Sturm sequences for eight atoms in a Kerr cavity with eight excitations

A boson a and a spin 4 have H = Ua†²a² + δa†a + g(a†S⁻ + aS⁺), with a†a + Sᶻ = 4. Enclose the two lowest levels E₀ and E₁ for
  (a) U = −1, δ = −1, g = 3
  (b) U = 3, δ = 8, g = 1
  (c) U = −2, δ = −1, g = 2
  (d) U = −2, δ = −3, g = 3

Bounds are rounded outwards (lower ones down, upper ones up), and square roots are rounded up. Percentages come from the rounded numbers as printed, and are rounded up.

(a) In the states with k photons, for k = 0 to 8, H is tridiagonal, and the squared element from k to k + 1 is cₖ = g²(k + 1)(8 − k)(k + 1). The diagonal is d = (0, −1, −4, −9, −16, −25, −36, −49, −64), and c = (72, 252, 486, 720, 900, 972, 882, 576). With √c ≤ (8.5, 15.9, 22.1, 26.9, 30, 31.2, 29.7, 24), Gershgorin gives E₀ ≥ −102.7. Gaussian elimination writes H − E as a sum of squares, weighted by the pivots q₀ = d₀ − E and qₖ₊₁ = dₖ₊₁ − E − cₖ/qₖ. By Sylvester's law of inertia, as many are negative as there are levels below E. They are exact fractions, shown rounded:
E | pivots (rounded) | levels below E
−92.4 | 92.40, 90.62, 85.62, 77.72, 67.14, 53.99, 38.40, 20.43, 0.21 | 0
−92.3 | 92.30, 90.52, 85.52, 77.62, 67.02, 53.87, 38.26, 20.25, −0.15 | 1
−69.6 | 69.60, 67.57, 61.87, 52.74, 39.95, 22.07, −10.44, 105.09, 0.12 | 1
−69.5 | 69.50, 67.46, 61.76, 52.63, 39.82, 21.90, −10.89, 101.51, −0.17 | 2
So −92.4 < E₀ < −92.3 and −69.6 < E₁ < −69.5. E₁ − E₀ is 22.8 to within 0.5%.

(b) The diagonal is d = (0, 8, 22, 42, 68, 100, 138, 182, 232), and c = (8, 28, 54, 80, 100, 108, 98, 64). With √c ≤ (2.9, 5.3, 7.4, 9, 10, 10.4, 9.9, 8), Gershgorin gives E₀ ≥ −2.9.
E | pivots (rounded) | levels below E
−1.1 | 1.10, 1.83, 7.78, 36.16, 66.89, 99.60, 138.02, 182.39, 232.75 | 0
−1 | 1.00, 1.00, −5.00, 53.80, 67.51, 99.52, 137.91, 182.29, 232.65 | 1
7 | −7.00, 2.14, 1.93, 7.07, 49.68, 90.99, 129.81, 174.25, 224.63 | 1
7.1 | −7.10, 2.03, 1.08, −14.88, 66.28, 91.39, 129.72, 174.14, 224.53 | 2
So −1.1 < E₀ < −1 and 7 < E₁ < 7.1. E₁ − E₀ is 8.1 to within 1.3%.

(c) The diagonal is d = (0, −1, −6, −15, −28, −45, −66, −91, −120), and c = (32, 112, 216, 320, 400, 432, 392, 256). With √c ≤ (5.7, 10.6, 14.7, 17.9, 20, 20.8, 19.8, 16), Gershgorin gives E₀ ≥ −136.
E | pivots (rounded) | levels below E
−129 | 129.00, 127.75, 122.12, 112.23, 98.15, 79.92, 57.59, 31.19, 0.79 | 0
−128 | 128.00, 126.75, 121.12, 111.22, 97.12, 78.88, 56.52, 30.06, −0.51 | 1
−98 | 98.00, 96.67, 90.84, 80.62, 66.03, 46.94, 22.80, −10.20, 3.11 | 1
−97 | 97.00, 95.67, 89.83, 79.60, 64.98, 45.84, 21.58, −12.17, −1.96 | 2
So −129 < E₀ < −128 and −98 < E₁ < −97. E₁ − E₀ is 31 to within 3.3%.

(d) The diagonal is d = (0, −3, −10, −21, −36, −55, −78, −105, −136), and c = (72, 252, 486, 720, 900, 972, 882, 576). With √c ≤ (8.5, 15.9, 22.1, 26.9, 30, 31.2, 29.7, 24), Gershgorin gives E₀ ≥ −160.
E | pivots (rounded) | levels below E
−153 | 153.00, 149.53, 141.31, 128.56, 111.40, 89.92, 64.19, 34.26, 0.19 | 0
−152 | 152.00, 148.53, 140.30, 127.54, 110.35, 88.84, 63.06, 33.01, −1.45 | 1
−118 | 118.00, 114.39, 105.80, 92.41, 74.21, 50.87, 20.89, −29.21, 1.72 | 1
−117 | 117.00, 113.38, 104.78, 91.36, 73.12, 49.69, 19.44, −33.37, −1.74 | 2
So −153 < E₀ < −152 and −118 < E₁ < −117. E₁ − E₀ is 35 to within 2.9%.